Solvable potentials from below for a Coulomb-plus-quadratic potential in three dimensions

(a) A particle in three dimensions has H = −∇² + V with V = 2r² + 4/r (ħ²/2m = 1). E₀ < E₁ < … are its levels with angular momentum ℓ = 1. Bound the first levels from below, each by its own solvable potential, and enclose the spacing E₁ − E₀.
(b) As in (a), with V = 2r² + 6/r.

Bounds are rounded outwards (lower ones down, upper ones up). Percentages and bounds on E₁ − E₀ come from the rounded numbers as printed.

(a) Writing ψ = rYf(r), with Y a spherical harmonic, makes f a radial function in 5 dimensions, with ∇²f = f″ + 4f′/r and weight r⁴.

By the min–max principle, V ≥ V₀ + C everywhere puts each level at least C above the matching level of V₀. The best V₀ can differ for each n.

Level n = 0. The harmonic potential V₀ = 36r²/25 has levels eₙ = (6/5)(4n + 5). Since
  r(V − V₀ − 98/25) = 14r³/25 − 98r/25 + 4 = (14/25)r(r − 3/2)² + (42/25)(r − 37/24)² + 17/2400 ≥ 0
min–max gives E₀ ≥ 6 + 98/25 = 248/25.

Level n = 1. The harmonic potential V₀ = 16r²/9 has levels eₙ = (4/3)(4n + 5). Since
  r(V − V₀ − 23/8) = 2r³/9 − 23r/8 + 4 = (2/9)r(r − 9/4)² + (r − 2)² ≥ 0
min–max gives E₁ ≥ 12 + 23/8 = 119/8.

Level n = 2. With the same comparison to V₀ = 16r²/9, min–max gives E₂ ≥ 52/3 + 23/8 = 485/24.

Upper bounds. The eigenvalues of H on any two-dimensional subspace, its Ritz values, lie above E₀ and E₁ in turn. Take φ = r^(7/2) e^(−4r) and the orthogonal χ = (r − 3/2)φ. Matrix elements are taken as (g, Hh) = ∫(g′h′ + Vgh). Averaging over the normalized φ², ⟨rⁿ⁺¹⟩/⟨rⁿ⟩ = (n + 12)/8, so ⟨1/r²⟩ = 32/55, ⟨1/r⟩ = 8/11, ⟨r⟩ = 3/2, ⟨r²⟩ = 39/16, ⟨r³⟩ = 273/64 and ⟨r⁴⟩ = 4095/512. Then
  (φ, Hφ) = ⟨2r² + 16 − 24/r + 49/(4r²)⟩ = 39/8 + 16 − 192/11 + 392/55 = 4641/440
  (φ, Hχ) = ⟨2r³ − 3r² + 16r − 52 + 207/(4r) − 147/(8r²)⟩ = 273/32 − 117/16 + 24 − 52 + 414/11 − 588/55 = 289/1760
  (χ, Hχ) = ⟨2r⁴ − 6r³ + 41r²/2 − 80r + 561/4 − 405/(4r) + 441/(16r²)⟩ = 4095/256 − 819/32 + 1599/32 − 120 + 561/4 − 810/11 + 882/55 = 3867/1280
  ‖χ‖² = ⟨r² − 3r + 9/4⟩ = 39/16 − 9/2 + 9/4 = 3/16
The Ritz values solve (E − 4641/440)(E − 1289/80) = 83521/580800, so E₀ ≤ 23461/1760 − √((4897/1760)² + 83521/580800) < 10.53 and E₁ ≤ 23461/1760 + √((4897/1760)² + 83521/580800) < 16.14.

So 9.92 ≤ E₀ ≤ 10.53 and 14.87 ≤ E₁ ≤ 16.14, which gives 4.34 ≤ E₁ − E₀ ≤ 6.22. Numerically (not certified) the levels are 10.399, 15.794 and 21.256, so the lower bounds 9.92, 14.87 and 20.20 miss by 8.9%, 17% and 20% of the first spacing.

(b) Level n = 0. The harmonic potential V₀ = r² has levels eₙ = 4n + 5. Since
  r(V − V₀ − 31/5) = r³ − 31r/5 + 6 = r(r − 4/3)² + (8/3)(r − 3/2)² + r/45 ≥ 0
min–max gives E₀ ≥ 5 + 31/5 = 56/5.

Level n = 1. The harmonic potential V₀ = 25r²/16 has levels eₙ = (5/4)(4n + 5). Since
  r(V − V₀ − 14/3) = 7r³/16 − 14r/3 + 6 = (7/16)r(r − 2)² + (7/4)(r − 11/6)² + 17/144 ≥ 0
min–max gives E₁ ≥ 45/4 + 14/3 = 191/12.

Level n = 2. The harmonic potential V₀ = 16r²/9 has levels eₙ = (4/3)(4n + 5). Since
  r(V − V₀ − 15/4) = 2r³/9 − 15r/4 + 6 = (r − 12/5)²(2r/9 + 997/960) + (9/320)(r − 4/5)² ≥ 0
min–max gives E₂ ≥ 52/3 + 15/4 = 253/12.

Upper bounds. Take φ = r^(7/2) e^(−4r) and the orthogonal χ = (r − 3/2)φ. Averaging over the normalized φ², ⟨rⁿ⁺¹⟩/⟨rⁿ⟩ = (n + 12)/8, so ⟨1/r²⟩ = 32/55, ⟨1/r⟩ = 8/11, ⟨r⟩ = 3/2, ⟨r²⟩ = 39/16, ⟨r³⟩ = 273/64 and ⟨r⁴⟩ = 4095/512. Then
  (φ, Hφ) = ⟨2r² + 16 − 22/r + 49/(4r²)⟩ = 39/8 + 16 − 16 + 392/55 = 5281/440
  (φ, Hχ) = ⟨2r³ − 3r² + 16r − 50 + 195/(4r) − 147/(8r²)⟩ = 273/32 − 117/16 + 24 − 50 + 390/11 − 588/55 = −31/1760
  (χ, Hχ) = ⟨2r⁴ − 6r³ + 41r²/2 − 78r + 537/4 − 387/(4r) + 441/(16r²)⟩ = 4095/256 − 819/32 + 1599/32 − 117 + 537/4 − 774/11 + 882/55 = 46377/14080
  ‖χ‖² = ⟨r² − 3r + 9/4⟩ = 39/16 − 9/2 + 9/4 = 3/16
The Ritz values solve (E − 5281/440)(E − 15459/880) = 961/580800, so E₀ ≤ 26021/1760 − √((4897/1760)² + 961/580800) < 12.01 and E₁ ≤ 26021/1760 + √((4897/1760)² + 961/580800) < 17.57.

So 11.20 ≤ E₀ ≤ 12.01 and 15.91 ≤ E₁ ≤ 17.57, which gives 3.90 ≤ E₁ − E₀ ≤ 6.37. Numerically (not certified) the levels are 11.908, 17.223 and 22.615, so the lower bounds 11.20, 15.91 and 21.08 miss by 13%, 25% and 29% of the first spacing.